Three lower bounds compared for a Coulomb-plus-quadratic potential in three dimensions

(a) A particle in three dimensions has H = −∇² + V with V = 4r² − 2/r (ħ²/2m = 1). E₀ is its lowest energy. Bound E₀ by a solvable potential, by a factorization and by Temple's inequality.
(b) As in (a), with V = 4r² − 6/r.

Bounds are rounded outwards (lower ones down, upper ones up), and energy variances are rounded up. Gaps, percentages and ratios of misses come from the rounded numbers as printed.

(a) The ground state has no node, so work among radial states. Here ∇²ψ = ψ″ + 2ψ′/r, with weight r².

The Coulomb potential V₀ = −4/r has levels eₙ = −4/(n + 1)². Since
  r(V − V₀ − 19/4) = 4r³ − 19r/4 + 2 = (r − 5/8)²(4r + 39/8) + (1/8)(r − 7/8)² ≥ 0
min–max gives E₀ ≥ −4 + 19/4 = 3/4.

For real W(r), integrating ‖ψ′ + Wψ‖² by parts gives H = A†A + U, with A = d/dr + W and U = V + div W − W², where div W = W′ + 2W/r (it is enough to treat ψ that vanish near r = 0). As A†A ≥ 0, E₀ ≥ inf U, and a number lies under U if the difference can be written with no negative term. With W = kr + b + a/r, U = (4 − k²)r² − 2bkr − 2ak − b² + 3k + (−2ab + 2b − 2)/r + (a − a²)/r², and inf U is largest near a = 0.0286, b = 0.831 and k = 1.62. For W = 8r/5 + 17/20 + 1/(40r),
  div W = 24/5 + 17/(10r) + 1/(40r²) and W² = 64r²/25 + 68r/25 + 321/400 + 17/(400r) + 1/(1600r²)
  U = 36r²/25 − 68r/25 + 1599/400 − 137/(400r) + 39/(1600r²)
  r²(U − 47/20) = 36r⁴/25 − 68r³/25 + 659r²/400 − 137r/400 + 39/1600 = (36/25)(r² − 17r/18 + 1/8)² + (1/1200)(r − 3/2)² + r²/450 ≥ 0
so E₀ ≥ 47/20 = 2.35.

Let E₁ be the next level in this sector. The isotonic potential V₀ = 4r² − 2/(9r²) has levels eₙ = 2(4n + 7/3). Since
  r²(V − V₀ + 9/2) = 9r²/2 − 2r + 2/9 = (9/2)(r − 2/9)² ≥ 0
min–max gives E₁ ≥ 38/3 − 9/2 = 49/6. If E₁ ≥ ρ, then (H − E₀)(H − ρ) ≥ 0, so a state of mean energy η < ρ and variance σ² gives Temple's bounds η − σ²/(ρ − η) ≤ E₀ ≤ η.

For ψ = (1 + 2r)φ with φ = e^(−3r), (H − 3)ψ = (8r³ + 4r² − 24r + 8)φ. Averaging over the normalized φ², ⟨rⁿ⁺¹⟩/⟨rⁿ⟩ = (n + 3)/6, so ⟨r⟩ = 1/2, ⟨r²⟩ = 1/3, ⟨r³⟩ = 5/18, ⟨r⁴⟩ = 5/18, ⟨r⁵⟩ = 35/108 and ⟨r⁶⟩ = 35/81. Then
  ‖ψ‖² = ⟨4r² + 4r + 1⟩ = 4/3 + 2 + 1 = 13/3
  (ψ, (H − 3)ψ) = ⟨16r⁴ + 16r³ − 44r² − 8r + 8⟩ = 40/9 + 40/9 − 44/3 − 4 + 8 = −16/9
  ‖(H − 3)ψ‖² = ⟨64r⁶ + 64r⁵ − 368r⁴ − 64r³ + 640r² − 384r + 64⟩ = 2240/81 + 560/27 − 920/9 − 160/9 + 640/3 − 192 + 64 = 1112/81
so η = 3 + (−16/9)/(13/3) = 101/39 and σ² = (1112/81)/(13/3) − (16/39)² < 3. Thus E₀ ≥ 101/39 − 3/(49/6 − 101/39) = 11603/5655 > 2.051.

So 2.350 ≤ E₀ ≤ 2.590, a gap of 5.7% of the kinetic energy (4.20). Numerically (uncertified) E₀ ≈ 2.4474. On the same scale the lower bounds 0.750, 2.350 and 2.051 miss it by 40%, 2.3% and 9.4%, and the upper by 3.4%. Here the factorization comes 0.3964/0.0974 ≈ 4.1 times closer than Temple's inequality.

(b) The Coulomb potential V₀ = −13/(2r) has levels eₙ = −169/(16(n + 1)²). Since
  r(V − V₀ − 93/50) = 4r³ − 93r/50 + 1/2 = (r − 2/5)²(4r + 25/8) + 3r²/40 ≥ 0
min–max gives E₀ ≥ −169/16 + 93/50 = −3481/400.

With W = kr + b + a/r, U = (4 − k²)r² − 2bkr − 2ak − b² + 3k + (−2ab + 2b − 6)/r + (a − a²)/r², and inf U is largest near a = 0.00798, b = 2.92 and k = 0.725. For W = 3r/4 + 35/12 + 1/(100r),
  div W = 9/4 + 35/(6r) + 1/(100r²) and W² = 9r²/16 + 35r/8 + 30679/3600 + 7/(120r) + 1/(10000r²)
  U = 55r²/16 − 35r/8 − 22579/3600 − 9/(40r) + 99/(10000r²)
  r²(U + 201/25) = 55r⁴/16 − 35r³/8 + 1273r²/720 − 9r/40 + 99/10000 = (r − 1/10)²[(55/16)(r − 59/110)² + 19/17600] + 89r²/14400 + 79r/8000 ≥ 0
so E₀ ≥ −201/25 = −8.04.

The Coulomb potential V₀ = −10/r has levels eₙ = −25/(n + 1)². Since
  r(V − V₀ − 15/2) = 4r³ − 15r/2 + 4 = 4r(r − 3/4)² + 6(r − 13/16)² + 5/128 ≥ 0
min–max gives E₁ ≥ −25/4 + 15/2 = 5/4.

For ψ = (1 + r)φ with φ = e^(−4r), (H + 8)ψ = (4r³ + 4r² − 8r + 2)φ. Averaging over the normalized φ², ⟨rⁿ⁺¹⟩/⟨rⁿ⟩ = (n + 3)/8, so ⟨r⟩ = 3/8, ⟨r²⟩ = 3/16, ⟨r³⟩ = 15/128, ⟨r⁴⟩ = 45/512, ⟨r⁵⟩ = 315/4096 and ⟨r⁶⟩ = 315/4096. Then
  ‖ψ‖² = ⟨r² + 2r + 1⟩ = 3/16 + 3/4 + 1 = 31/16
  (ψ, (H + 8)ψ) = ⟨4r⁴ + 8r³ − 4r² − 6r + 2⟩ = 45/128 + 15/16 − 3/4 − 9/4 + 2 = 37/128
  ‖(H + 8)ψ‖² = ⟨16r⁶ + 32r⁵ − 48r⁴ − 48r³ + 80r² − 32r + 4⟩ = 315/256 + 315/128 − 135/32 − 45/8 + 15 − 12 + 4 = 217/256
so η = −8 + (37/128)/(31/16) = −1947/248 and σ² = (217/256)/(31/16) − (37/248)² < 0.416. Thus E₀ ≥ −1947/248 − 0.416/(5/4 + 1947/248) > −7.897.

So −7.897 ≤ E₀ ≤ −7.850, a gap of 0.43% of the kinetic energy (10.9). Numerically (uncertified) E₀ ≈ −7.8687. On the same scale the lower bounds −8.703, −8.040 and −7.897 miss it by 7.7%, 1.6% and 0.26%, and the upper by 0.17%. Here Temple's inequality comes 0.1713/0.0283 ≈ 6.1 times closer than the factorization.